Bounding an observable with 2-RDM conditions: one N–S σ bond and four lone pairs of the anion ON[S-]

The anion H₂NOS⁻ (SMILES ON[S-]). Bond lengths in Å: N–S 1.74. We keep 10 electrons in 7 localized RHF/def2-SVP orbitals, and freeze the other 24. Filled in the mean field: 1 = σ(N–S), 2 = s(S), 3 = sp(N), 4 = p(S), 5 = p′(S). Empty: 6 = σ*(N–S), 7 = outer π(N–S). Outer orbitals lie beyond the valence shells.

H = Σ h_pq E_pq + ½ Σ (pq|rs)(E_pq E_rs − δ_qr E_ps), where E_pq = a_p†a_q + b_p†b_q, and a and b annihilate up and down electrons. Our bounds are for this finite model, defined by these rounded integrals, with h_pq = h_qp, (pq|rs) = (qp|rs) = (rs|pq) and all others zero. Repulsion integrals under 10 were replaced by their mean field. All energies are in millihartree.
h11 = −4360, h22 = −3801, h33 = −3548, h44 = −3368, h55 = −3376, h66 = −3483, h77 = −2738, h12 = −242, h13 = −191, h14 = 8, h15 = 2, h16 = −46, h17 = −10, h23 = 3, h26 = 247, h34 = −7, h35 = −82, h36 = −151, h37 = 239, h57 = −152, h67 = 21
(11|11) = 702, (11|22) = 348, (11|33) = 512, (11|44) = 368, (11|55) = 363, (11|66) = 550, (11|77) = 453, (22|22) = 527, (22|33) = 233, (22|44) = 449, (22|55) = 461, (22|66) = 407, (22|77) = 398, (33|33) = 763, (33|44) = 256, (33|55) = 252, (33|66) = 429, (33|77) = 437, (44|44) = 449, (44|55) = 405, (44|66) = 388, (44|77) = 362, (55|55) = 465, (55|66) = 389, (55|77) = 392, (66|66) = 504, (66|77) = 433, (77|77) = 439
(12|12) = 18, (13|13) = 34, (14|14) = 16, (15|15) = 14, (16|16) = 138, (17|17) = 29, (24|24) = 94, (25|25) = 99, (26|26) = 59, (27|27) = 35, (36|36) = 25, (37|37) = 76, (45|45) = 25, (46|46) = 22, (56|56) = 22, (57|57) = 53, (67|67) = 38
(11|12) = 35, (11|13) = 21, (11|16) = 108, (11|26) = −80, (11|35) = 14, (11|36) = 24, (11|37) = −66, (11|57) = 64, (22|16) = −79, (22|26) = 28, (22|36) = 20, (22|37) = 13, (22|57) = −40, (33|13) = 37, (33|16) = 150, (33|26) = −52, (33|37) = −154, (33|57) = 46, (33|67) = −15, (44|12) = 16, (44|16) = −58, (44|26) = −17, (44|36) = 18, (55|12) = 14, (55|16) = −63, (55|26) = −13, (55|36) = 19, (55|37) = 11, (66|12) = 19, (66|13) = 11, (66|16) = 40, (66|26) = −39, (66|36) = 19, (66|37) = −51, (66|57) = 27, (77|12) = 13, (77|13) = 15, (77|26) = −22, (77|36) = 14, (77|37) = −48, (77|57) = 14
(12|16) = −13, (12|26) = −29, (12|57) = 24, (13|15) = 10, (13|16) = 12, (13|25) = 11, (13|36) = 23, (13|37) = −10, (13|67) = −18, (14|24) = 14, (14|46) = −16, (15|17) = 15, (15|25) = 13, (15|27) = 12, (15|56) = −16, (15|67) = −14, (16|26) = −11, (16|37) = −58, (17|25) = 33, (17|56) = −15, (17|67) = −23, (24|46) = −19, (25|27) = −28, (25|56) = −18, (25|67) = −46, (26|57) = −45, (27|56) = −16, (56|67) = 14

We want two-sided bounds on A = m2m5, a charge correlation of s(S) and p′(S), in the lowest singlet. Which conditions matter for it? The variational 2-RDM (two-electron reduced density matrix) lower bound, or bootstrap, is a semidefinite program. Its unknowns are the one- and two-body moments (expectation values), and it minimizes ⟨H⟩ under conditions that the true state meets. The moments that it finds, the minimizer, need not be those of any state. They can be taken real, and averaged over spin rotations. We start with the sum rules ⟨N⟩ = 10, ⟨E_pq N⟩ = 10⟨E_pq⟩ and ⟨S²⟩ = 0, and with ⟨O†O⟩ ≥ 0 for every O that removes two electrons (the P condition), adds two (Q) or moves one (G). To bound A, we minimize ⟨A⟩ or ⟨−A⟩ instead, with the ceiling ⟨H⟩ ≤ −20042.69, which is just above the energy of multireference CISD (up to two electrons moved from 2222200 or 0222220). We build several such CI states with the help of the exact eigenvector, and pick one with a small error. At each step we try further conditions, going on to larger ones, up to a limit, if none gains much. We shortlist them by their results, and from that list keep the cheapest that narrows the range at least nine tenths as much as the best. Tables also give the gain in the energy bound.

For orbital 1, say, α1 = a1†a1, β1 = b1†b1, α1′ = 1 − α1, n1 = E11, m1 = 2 − n1, S1 is its spin, and z1, s1 and d1 project on zero, single and double occupation. A configuration lists the number of electrons in each orbital. We compare with a trial state, here the lowest singlet eigenvector, at −20042.933. Its main configurations, with their weights rounded down, are 2222200 98.0%, 0222220 0.79%, 1212211 0.26%, 2122111 0.19%, 2022220 0.11%, 1122220 0.09%. Numbers are computed in floating point unless they are called proved. Proved bounds are rounded outwards. Unproved energies and gains can be off by 1 in their last digit, as we round them so that they add up. Working uses the printed numbers, an expectation value given without working uses the unrounded moments, and a 0 may be a small number rounded.

The trial state has ⟨A⟩ = 0.00203. Adding λA to H, made Hermitian, would change its energy by λ⟨A⟩ − ½χλ² to second order, with χ = 0.00234 per hartree. So actual states with a small extra energy g can shift ⟨A⟩ by about √(2χg). P, Q and G bound the energy by −20044.546, which is g = 1.856 below the ceiling, and that suggests a range of ±0.00295. Diagonalizing H + λA for all λ shows that actual singlet states within that g shift it by −0.00187 and +0.00406 at most.

Step 1. The range is 0.00021 to 0.01018, a width of 0.00997. We always look at the end that is further from the trial state's value. Here that is the upper end, the minimizer of ⟨−A⟩. We show a few of the moments, rounded, in units of 10⁻⁴. We mostly pick ones that differ a lot from the trial state's, or that A or a test below depends on.
moment | meaning | trial state | minimizer
d7 | outer π(N–S) doubly occupied | 18 | 42
m5 | holes in p′(S) | 50 | 87
m2m5 | holes in s(S) times holes in p′(S) | 20 | 102
n6n7 | electrons in σ*(N–S) times electrons in outer π(N–S) | 55 | 171
S5·S7 | spin correlation of p′(S) and outer π(N–S) | −13 | −27
E53m2 | an electron from sp(N) to p′(S), times holes in s(S) | 2 | 12
E62E75 | electrons from s(S) to σ*(N–S) and from p′(S) to outer π(N–S) | 817 | 1169
Against the trial state, the minimizer changes the terms of H that move no electrons by +8.62. Among the others, it saves most on moving two electrons from s(S) and p′(S) to σ*(N–S) and outer π(N–S) (−3.75), then a pair from sp(N) to outer π(N–S) (−1.24).
With K = n6 + n7 electrons excited, ⟨K(K − 1)⟩/⟨K⟩ would be 1 for double excitations alone. It is 1.01 in the trial state and 1.48 in the minimizer, whose excitations come in larger bunches.

In the first two steps we search separately for broken equations ⟨[H, E_pq]⟩ = 0, and may reserve a numbered test for one of them, even if other kinds of test promise more. To find the other numbered tests, we scan thousands of simple inequalities at the minimizer, and pick a few that it breaks, favouring short ones with a large estimated gain.

(1) An eigenstate's energy doesn't change to first order when sp(N) is rotated into p′(S), so ⟨[H, E53]⟩ = 0. We write out the commutator's largest terms, with the moments as plain numbers, and add the others last.
⟨[H, E53]⟩ = ⟨58 E61E75 − 15 E71E63 − 64 m5 + 64 m3 + 226 E53 + 58 E75E16 − 228 E53m2 + …⟩ = 58(−0.0229) − 15(−0.0507) − 64(0.0087) + 64(0.0063) + 226(0.0017) + 58(0.0059) − 228(0.0012) + (−0.19) ≈ −0.46, which is impossible.

(2) An odd number of electrons in p′(S) leaves a net spin. With Y = m5 − 1 and T = 2 S3 + S5 + 2 S7, Y + 2Tz is odd, so its square is at least 1, and averaging over rotations gives 3Y² + 4T² ≥ 3.
⟨Y²⟩ = ⟨1 − m5 + 2 z5⟩ = 10000 − 87 + 2(19) = 9951
⟨T²⟩ = ⟨3 s3 + ¾ s5 + 3 s7 + 4 S3·S5 + 8 S3·S7 + 4 S5·S7⟩ = 3(23) + ¾(50) + 3(51) + 4(4) + 8(−18) + 4(−27) = 23.5
⟨3Y² + 4T² − 3⟩ = 3(9951) + 4(23.5) − 30000 = −53, which is impossible. The trial state gives 124.

(3) An orbital that is empty or doubly occupied acts as a spin ½ (Anderson's pseudospin), which adding a pair flips. W = ¼[(n2 − 1)(n5 − 1) + (E25² + E52²)] is a product of the pseudospins of s(S) and p′(S). It is ¼ or −¾ if neither is singly occupied, and otherwise 0. So W ≤ ¼(1 − s2).
⟨¼(1 − s2) − W⟩ = ⟨¼ m5 + ½ z2 − ¼ m2m5 − ½ E52²⟩ = ¼(87) + ½(22) − ¼(102) − ½(20) = −2.75, which is impossible. The trial state gives 2.6.

Erdahl's T1 condition is ⟨O†O + OO†⟩ ≥ 0 for any sum O of products of three annihilators. The three-body terms cancel. T2 is like T1, but for products of a creator followed by two annihilators. T2′ extends T2 by letting each of its two squares add its own single annihilators, on any of the same orbitals, to O. Braces limit O to some orbitals. Three sets in braces give the orbitals for each of O's three factors. We can ask that a few orbitals have a positive reduced density matrix, with only the electron numbers and spins that the other orbitals can complete. Its higher moments are new unknowns, shared with any other condition on those orbitals. A triangle inequality says that the probabilities of an occupation pattern on three spin orbitals and of its opposite have a nonnegative sum. The Brillouin conditions are ⟨[H, E_pq]⟩ = 0, which holds in any eigenstate.
A condition's cost is its number of Lagrange multipliers: one for an equation or inequality, and r(r + 1)/2 for each spin block with r rows, which makes 3724 for P, Q and G.
To search for good orbitals for a type of condition, we estimate the gains of many choices for the end that we look at, solve with up to three of the most promising, and list the best for that end. Other candidates may just take the orbitals of a numbered test. In all we solve with 16 conditions, and list 10.
condition | cost | energy gain | least ⟨A⟩ | greatest ⟨A⟩ | width
(1) alone | 1 | 0.000 | 0.00021 | 0.01013 | 0.00992
(2) alone | 1 | 0.001 | 0.00021 | 0.01014 | 0.00993
density matrix of {2,5} | 15 | 0.000 | 0.00021 | 0.01009 | 0.00988
Brillouin conditions | 21 | 0.000 | 0.00021 | 0.01013 | 0.00992
(3) for every choice of orbitals | 42 | 0.000 | 0.00022 | 0.01011 | 0.00989
T2′ on {2,5} | 81 | 0.000 | 0.00021 | 0.01011 | 0.00990
(2) for every choice of orbitals | 105 | 0.001 | 0.00021 | 0.01014 | 0.00993
T1 on {2,3,5,7} | 220 | 0.000 | 0.00021 | 0.01005 | 0.00984
T2′ on {2,5}†{2,5}{6,7} | 336 | 0.013 | 0.00021 | 0.00942 | 0.00921
all triangle inequalities | 728 | 0.001 | 0.00021 | 0.01017 | 0.00996
The Brillouin conditions close 0% of the energy gap, and 1% of the range. We keep T2′ on {2,5}†{2,5}{6,7}.

Step 2. We look at the upper end, the minimizer of ⟨−A⟩.
moment | meaning | trial state | minimizer
z3 | sp(N) empty | 12 | 21
m2m5 | holes in s(S) times holes in p′(S) | 20 | 94
m5n6 | holes in p′(S) times electrons in σ*(N–S) | 49 | 138
n6n7 | electrons in σ*(N–S) times electrons in outer π(N–S) | 55 | 167
E62E75 | electrons from s(S) to σ*(N–S) and from p′(S) to outer π(N–S) | 817 | 1090
⟨K(K − 1)⟩/⟨K⟩ is 1.47, against 1.01 in the trial state.

(4) This tests the amplitude for moving two electrons from σ(N–S) and σ*(N–S) to sp(N) and outer π(N–S) with the T2 operators u = b1†a3a7 and v = b3†a3a6, writing (u,v) for ⟨u†v + vu†⟩.
(u,u) = ⟨β1′α3α7 + β1α3′α7′⟩ = ⟨½ m3 − ¼ m1m3 + ¼ m1n7 − ¼ m3n7 + ⅓ S1·S3 + ⅓ S1·S7 + ⅓ S3·S7⟩ = ½(65) − ¼(31) + ¼(53) − ¼(94) + ⅓(−1) + ⅓(−3) + ⅓(−18) ≈ 7.2
(v,v) = ⟨α3β3′α6 + α3′β3α6′⟩ = ⟨½ m3 − z3 + ⅔ S3·S6⟩ = ½(65) − 21 + ⅔(−2) ≈ 10.2
(u,v) = ⟨−a7†b3†b1a6⟩ = ⟨−⅓ E31E76 − ⅙ E71E36⟩ = −⅓(25) − ⅙(22) = −12
For O = u + v, (O,O) = 7.2 + 10.2 + 2(−12) = −6.6, which is impossible. The trial state gives 6.4.

Doublet or quartet limits O to that spin.
We solve with 23 conditions, and list 10.
condition | cost | energy gain | least ⟨A⟩ | greatest ⟨A⟩ | width
(4) alone | 1 | 0.020 | 0.00021 | 0.00936 | 0.00915
(4) with any coefficients | 3 | 0.026 | 0.00022 | 0.00936 | 0.00914
Brillouin conditions | 21 | 0.000 | 0.00021 | 0.00938 | 0.00917
T2 on {3,7} | 39 | 0.000 | 0.00021 | 0.00940 | 0.00919
density matrix of {1,3,7} | 91 | 0.151 | 0.00025 | 0.00903 | 0.00878
doublet T2 on {2,6}†{5,7}{1,2,6} | 300 | 0.000 | 0.00021 | 0.00928 | 0.00907
density matrix of {2,5,6,7} | 507 | 0.629 | 0.00040 | 0.00581 | 0.00541
doublet T2 on {1,2,6}†{2,6}{3,5,7} | 666 | 0.075 | 0.00022 | 0.00870 | 0.00848
T1 on {2,3,5,6,7} | 875 | 0.062 | 0.00023 | 0.00915 | 0.00892
T2′ on {1,2,6}†{2,6}{3,5,7} | 1347 | 0.142 | 0.00022 | 0.00819 | 0.00797
We keep the density matrix of {2,5,6,7}.

Step 3. We look at the upper end, the minimizer of ⟨−A⟩.
moment | meaning | trial state | minimizer
m5 | holes in p′(S) | 50 | 85
z3 | sp(N) empty | 12 | 18
m2m5 | holes in s(S) times holes in p′(S) | 20 | 58
m3n7 | holes in sp(N) times electrons in outer π(N–S) | 63 | 86
E62E75 | electrons from s(S) to σ*(N–S) and from p′(S) to outer π(N–S) | 817 | 1241
⟨K(K − 1)⟩/⟨K⟩ is 1.19, against 1.01 in the trial state.

(5) An odd number of electrons in outer π(N–S) leaves a net spin. With Y = n7 − 1 and T = 2 S3 + S7, Y + 2Tz is odd, so 3Y² + 4T² ≥ 3.
⟨Y²⟩ = ⟨1 − n7 + 2 d7⟩ = 10000 − 126 + 2(27) = 9928
⟨T²⟩ = ⟨3 s3 + ¾ s7 + 4 S3·S7⟩ = 3(26) + ¾(71) + 4(−20) ≈ 51
⟨3Y² + 4T² − 3⟩ = 3(9928) + 4(51) − 30000 = −12, which is impossible. The trial state gives 48.

(6) This tests the amplitude for moving a pair from σ(N–S) to sp(N) with the T2′ operators u = a1†a3a7, v = b3†b1a7 and w = α1′a7.
(u,u) = ⟨α1′α3α7 + α1α3′α7′⟩ = ⟨½ m3 − ¼ m1m3 + ¼ m1n7 − ¼ m3n7 − ⅓ S1·S3 − ⅓ S1·S7 + ⅓ S3·S7⟩ = ½(62) − ¼(40) + ¼(48) − ¼(86) − ⅓(0) − ⅓(−1) + ⅓(−20) ≈ 5.2
(v,v) = ⟨β1β3′α7 + β1′β3α7′⟩ = ⟨½ m1 − ¼ m1m3 − ¼ m1n7 + ¼ m3n7 − ⅓ S1·S3 − ⅓ S1·S7 + ⅓ S3·S7⟩ = ½(215) − ¼(40) − ¼(48) + ¼(86) − ⅓(0) − ⅓(−1) + ⅓(−20) ≈ 101
(w,w) = ⟨α1′α7 + α1′α7′⟩ = ⟨½ m1⟩ = ½(215) = 107.5
(u,v) = ⟨a3†b3†b1a1⟩ = ⟨½ E31²⟩ = ½(51) = 25.5
(u,w) = ⟨a3†a1 − a3†a1α7⟩ = ⟨½ E31 − ⅙ E31n7 + ⅙ E71E37⟩ = ½(33) − ⅙(5) + ⅙(−3) ≈ 15.2
(v,w) = ⟨b3†b1α1′⟩ = ⟨½ E31m1⟩ = ½(22) = 11
For O = 9u − 2v − w, (O,O) = 81(5.2) + 4(101) + 107.5 − 36(25.5) − 18(15.2) + 4(11) ≈ −215, which is impossible. The trial state gives 258.

The stability condition is ⟨[O†, [H, O]]⟩ ≥ 0 for every combination O of the E_pq, which keeps N and S and so can't lower the energy.
We solve with 10 conditions, and list 7.
condition | cost | energy gain | least ⟨A⟩ | greatest ⟨A⟩ | width
Brillouin conditions | 21 | 0.001 | 0.00041 | 0.00577 | 0.00536
(5) for every choice of orbitals | 42 | 0.000 | 0.00040 | 0.00581 | 0.00541
density matrix of {1,3,7} | 91 | 0.149 | 0.00047 | 0.00550 | 0.00503
T1 on {1,2,3,4} | 220 | 0.000 | 0.00040 | 0.00581 | 0.00541
density matrices of {1,3,7}, {2,3,7} and {3,6,7} | 273 | 0.202 | 0.00048 | 0.00538 | 0.00490
density matrix of {1,3,6,7} | 507 | 0.545 | 0.00067 | 0.00453 | 0.00386
stability condition | 1225 | 0.000 | 0.00040 | 0.00581 | 0.00541
We keep the density matrix of {1,3,6,7}.

Step 4. We look at the upper end, the minimizer of ⟨−A⟩.
moment | meaning | trial state | minimizer
m5 | holes in p′(S) | 50 | 76
m2m5 | holes in s(S) times holes in p′(S) | 20 | 45
S5·S7 | spin correlation of p′(S) and outer π(N–S) | −13 | −27
E61² | a pair from σ(N–S) to σ*(N–S) | −1774 | −1798
E62E75 | electrons from s(S) to σ*(N–S) and from p′(S) to outer π(N–S) | 817 | 1162

We solve with 29 conditions, and list 10. From a long list like this one we also drop some at random, but never the best of all for that end.
condition | cost | energy gain | least ⟨A⟩ | greatest ⟨A⟩ | width
Brillouin conditions | 21 | 0.005 | 0.00067 | 0.00450 | 0.00383
density matrices of {1,2,4}, {1,3,4}, {1,4,5} and {1,4,6} | 364 | 0.003 | 0.00067 | 0.00453 | 0.00386
doublet T2 on {1,2,6}†{5,7}{1,2,3,6} | 1176 | 0.013 | 0.00067 | 0.00445 | 0.00378
stability condition | 1225 | 0.000 | 0.00067 | 0.00453 | 0.00386
doublet T2 on {1,2,3,5,6}†{5,7}{1,2,5,6} | 2850 | 0.015 | 0.00068 | 0.00443 | 0.00375
T2 on {1,2,5}†{1,2,5,6}{1,2,5,7} | 2880 | 0.019 | 0.00069 | 0.00442 | 0.00373
quartet T2 on {1,2,3,5,6,7} | 4095 | 0.183 | 0.00085 | 0.00399 | 0.00314
quartet T2 on {1,2,5,6,7}†{1,3,4,5,6,7}{2,3,4,5,6,7} | 5565 | 0.143 | 0.00081 | 0.00410 | 0.00329
all of T1 | 6958 | 0.058 | 0.00071 | 0.00434 | 0.00363
T2′ on {1,2,3,5,6,7}†{6,7}{1,2,3,5} | 7062 | 0.053 | 0.00073 | 0.00432 | 0.00359
We keep quartet T2 on {1,2,3,5,6,7}.

In one more step we solve with 18 conditions, but the one that we would keep narrows the range by under 1%. We stop without it.

For comparison, we add whole conditions to P, Q and G in place of ours.
condition | cost | energy gap | width | width with the Brillouin conditions too
all of T1 | 6958 | 1.071 | 0.00767 | 0.00764
all of T2′ | 74781 | 0.012 | 0.00233 | 0.00232

For the conditions that we kept, the Lagrange multipliers write A and −A as constants plus terms with nonnegative expectation values (sum-of-squares certificates, too long to print). Rounding them and the trial state, checking in exact arithmetic and rounding the result outwards proves 0.00084 ≤ ⟨A⟩ ≤ 0.00400.